Weighted clusters for the spin-1/2 ring-exchange model on the bilayer breathing kagome lattice, J = (0.3, 1, 0.5), K = 0.3

Spins 1/2 sit on the infinite bilayer breathing kagome lattice. Its 2D cell has six sites (A1 to A6), and A2(1,−1) is A2 shifted by (1,−1) cells. Each cell's 15 bonds form three symmetry classes:
class 1, J₁ = 0.3: A1–A2, A1–A3, A2–A3, A4–A5, A4–A6, A5–A6 (in a layer, making triangles)
class 2, J₂ = 1: A1–A2(1,−1), A1–A3(0,−1), A2–A3(−1,0), A4–A5(0,−1), A4–A6(1,−1), A5–A6(1,0) (in a layer, making triangles)
class 3, J₃ = 0.5: A1–A4, A2–A6, A3–A5 (rungs, making dimers)
H = Σ J Sᵢ·Sⱼ + K Σ R counts each bond once, with K = 0.3 and ħ = 1. Each cell has a term R on the rings A1–A2–A6–A4, A1–A3–A5–A4 and A2–A3–A5–A6. It is the cyclic permutation of the four spins plus its inverse. Bound the ground-state energy per site, e.

Bounds are rounded outwards (lower ones down, upper ones up). Unless stated otherwise, gaps and percentages come from the printed numbers.

Let c₁, c₂, c₃ be the means of ⟨S·S⟩ over each class and r that of ⟨R⟩ over the rings. Then e = 0.3 c₁ + c₂ + 0.25 c₃ + 0.15 r. One bond has S·S = −3/4, 1/4 at total spin 0, 1, with levels −0.225, 0.075 in class 1; −0.75, 0.25 in class 2; −0.375, 0.125 in class 3. R lies between −2 and 2. Term by term, e ≥ −0.225 − 0.75 − (1/2) × 0.375 − (1/2) × 0.6 = −1.4625.

Any state bounds e from above. These repeat a unit along the given cell vectors, perhaps with commuting or disjoint gates on top, so that interval arithmetic can evaluate them on the infinite lattice.
optimized unit | repeated by | e ≤
six unentangled spins | (1,0) (0,1) | −0.225 + 10⁻⁶
one 12-site cluster | (1,0) (1,−2) | −0.3676
one 12-site cluster joined by four 3-site gates | (1,0) (1,−2) | −0.3780

For Anderson's cluster bound, spread one cell's total couplings, 1.8 for c₁, 6 for c₂, 1.5 for c₃ and 0.9 for r, over the matching terms in a cluster, to make an operator W. Averaged over its symmetry copies, ⟨W⟩ = 6e in the ground state, so e ≥ λ/6 for its lowest eigenvalue λ. The weights can be tuned, and other terms added with weights that cancel over equivalent places, since neither changes that average. These are five of 38 clusters tried with tuned weights, each the best trade-off of bound and simplicity in its size range, except III, picked as a weaker contrast:
I, A1 with its five neighbours and two further sites: A1, A4, A2, A3, A3(0,−1), A2(1,−1), A5, A6
II, a class-1 triangle with seven of its nine neighbours: A1, A2, A3, A6, A4, A5, A1(0,1), A3(0,−1), A2(1,0), A2(1,−1)
III, a square with six of its ten neighbours: A1, A4, A5(0,−1), A3(0,−1), A2(1,−1), A6(1,−1), A2, A6, A2(0,−1), A6(0,−1)
IV, a class-1 triangle with its nine neighbours: A1, A2, A3, A4, A5, A6, A1(0,1), A2(1,0), A3(−1,0), A3(0,−1), A1(−1,1), A2(1,−1)
V, a square with its ten neighbours: A1, A2, A6, A4, A3, A5, A3(−1,0), A3(0,−1), A5(−1,0), A5(0,−1), A1(−1,1), A2(1,−1), A4(−1,1), A6(1,−1)

The table has certified lower bounds on e, with the number of free weights in brackets. The gap is from a row's best bound to the best trial state's energy, relative to 0.4155, that state's depth below the infinite-temperature energy 0.0375.
cluster | sites | bonds by class | equal weights | tuned weights | added pair terms | added four-site terms | gap | seconds
I | 8 | 6+3+3 | −0.5459 | −0.5149 (6) | −0.5084 (8) | −0.4985 (25) | 29% | 0.2
II | 10 | 6+6+3 | −0.5459 | −0.4984 (7) | −0.4958 (14) | −0.4889 (110) | 27% | 2
III | 10 | 4+6+5 | −0.6004 | −0.5817 (3) | −0.5817 (4) | −0.5777 (13) | 48% | 0.4
IV | 12 | 6+9+3 | −0.5459 | −0.4876 (2) | none free | −0.4874 (4) | 26% | 0.4
V | 14 | 6+12+7 | −0.5510 | −0.4826 (7) | −0.4802 (14) | not run | 25% | 2
On V, tuned weights close 40% of the gap from −0.5510 and added pair terms 1.4%. The 8 sites of I beat the 10 of III by 0.0792.

Number the sites of V from 1 to 14. Each row's terms share its weight evenly.
for | terms | equal weight | mean in a ground state of that W | tuned weight
c₁ | 1–2, 3–4 | 0.6 | −0.248 | 0.68
c₁ | 1–5, 2–5, 3–6, 4–6 | 1.2 | −0.248 | 1.12
c₂ | 1–8, 2–7, 3–9, 4–10 | 2 | −0.013 | 2.34
c₂ | 1–12, 2–11, 3–13, 4–14 | 2 | −0.013 | 2.34
c₂ | 7–11, 8–12, 9–13, 10–14 | 2 | −0.674 | 1.32
c₃ | 1–4, 2–3 | 3/7 | −0.248 | 1.09
c₃ | 5–6 | 3/14 | 0.249 | 0.25
c₃ | 7–9, 8–10 | 3/7 | −0.256 | 0.08
c₃ | 11–13, 12–14 | 3/7 | −0.256 | 0.08
r | 1–2–3–4 | 0.3 | −1.959 | 0.34
r | 1–5–6–4, 2–5–6–3 | 0.6 | −1.000 | 0.56
Equal weights let c₂ be −0.674 on 7–11 but −0.013 on the equivalent 1–8. Tuning gives these two terms the weights 0.33 and 0.59, and both means become −0.224 in a mixture of the tuned W's lowest states. For total Sᶻ = 0, 1, 2, 3, 4, W's lowest levels are −2.8966, −2.8962, −2.8707, −2.6144, −2.3136, and no other sector goes below the least of them. With these rounded weights, interval Cholesky factorization proves W ≥ −2.8966, so e ≥ −0.4828. The table's −0.4826 comes from a separate certificate, with the weights tuned to seven decimals.

That optimum still tells apart operators that the lattice makes equivalent. Added terms equalize the sets (a) and (b) in turn, each the best of up to four tried, using three of the seven further free weights.
set | added terms | mean just before its turn | weight
(a) | S·S on 1–3, 2–4 | 0.062 | 0.4
(a) | S·S on 1–6, 2–6, 3–5, 4–5 | −0.009 | −0.4
(b) | S·S on 1–10, 2–9, 3–7, 4–8 | 0.006 | −0.01
(b) | S·S on 1–14, 2–13, 3–11, 4–12 | 0.006 | −0.02
(b) | S·S on 7–13, 8–14, 9–11, 10–12 | 0.047 | 0.03
The eleven earlier weights are now 1.16, 0.64, 2.35, 2.36, 1.29, 1.34, 0.04, 0.06, 0.06, 0.39, 0.51. With this rounding, W ≥ −2.8842, so e ≥ −0.4807, a gain of 0.0021. With unrounded weights, the two steps bring 95% and 5% of the gain. The table's −0.4802 comes from a separate certificate, with all 14 free weights tuned to seven decimals.

The best lower bound is the table's entry for V with added pair terms, whose certificate isn't printed. So −0.4802 ≤ e ≤ −0.3780, which is 0.1530 to 0.2552 below the unentangled state's −0.225. Diagonalizing 18 sites with periods (1,1) (1,−2) gives an uncertified −0.4394.
uncertified mean | optimum of cluster V | best trial state | difference × coefficient in e
c₁ | −0.1950 | −0.1626 | 0.0097
c₂ | −0.2210 | −0.1680 | 0.0530
c₃ | −0.1622 | −0.1190 | 0.0108
r | −1.0674 | −0.8765 | 0.0286
The last column adds up to 0.1021, which differs from cluster V's gap of 0.1022 owing to rounding.

Retuning cluster IV, without added terms, at other values of K gives these bounds, beside its uncertified means:
K | e ≥ | c₁ | c₂ | c₃ | r
−0.3 | −0.5421 | −0.15 | −0.20 | −0.44 | 1.26
−0.1 | −0.4356 | −0.16 | −0.22 | −0.48 | 0.91
0.1 | −0.3910 | −0.13 | −0.24 | −0.34 | −0.51
0.5 | −0.6093 | −0.23 | −0.20 | −0.12 | −1.26
0.7 | −0.7367 | −0.23 | −0.19 | −0.11 | −1.29
1.1 | −0.9970 | −0.24 | −0.18 | −0.09 | −1.31
Used as a trial state at another K, the original ground state has energy e + (0.5 r)(K − 0.3), which can't be below that row's bound. Since e ≤ −0.3780, K = 1.1 gives r ≥ (−0.9970 + 0.3780)/0.4 ≥ −1.548 and K = 0.1 gives r ≤ (−0.3910 + 0.3780)/(−0.1) ≤ 0.130.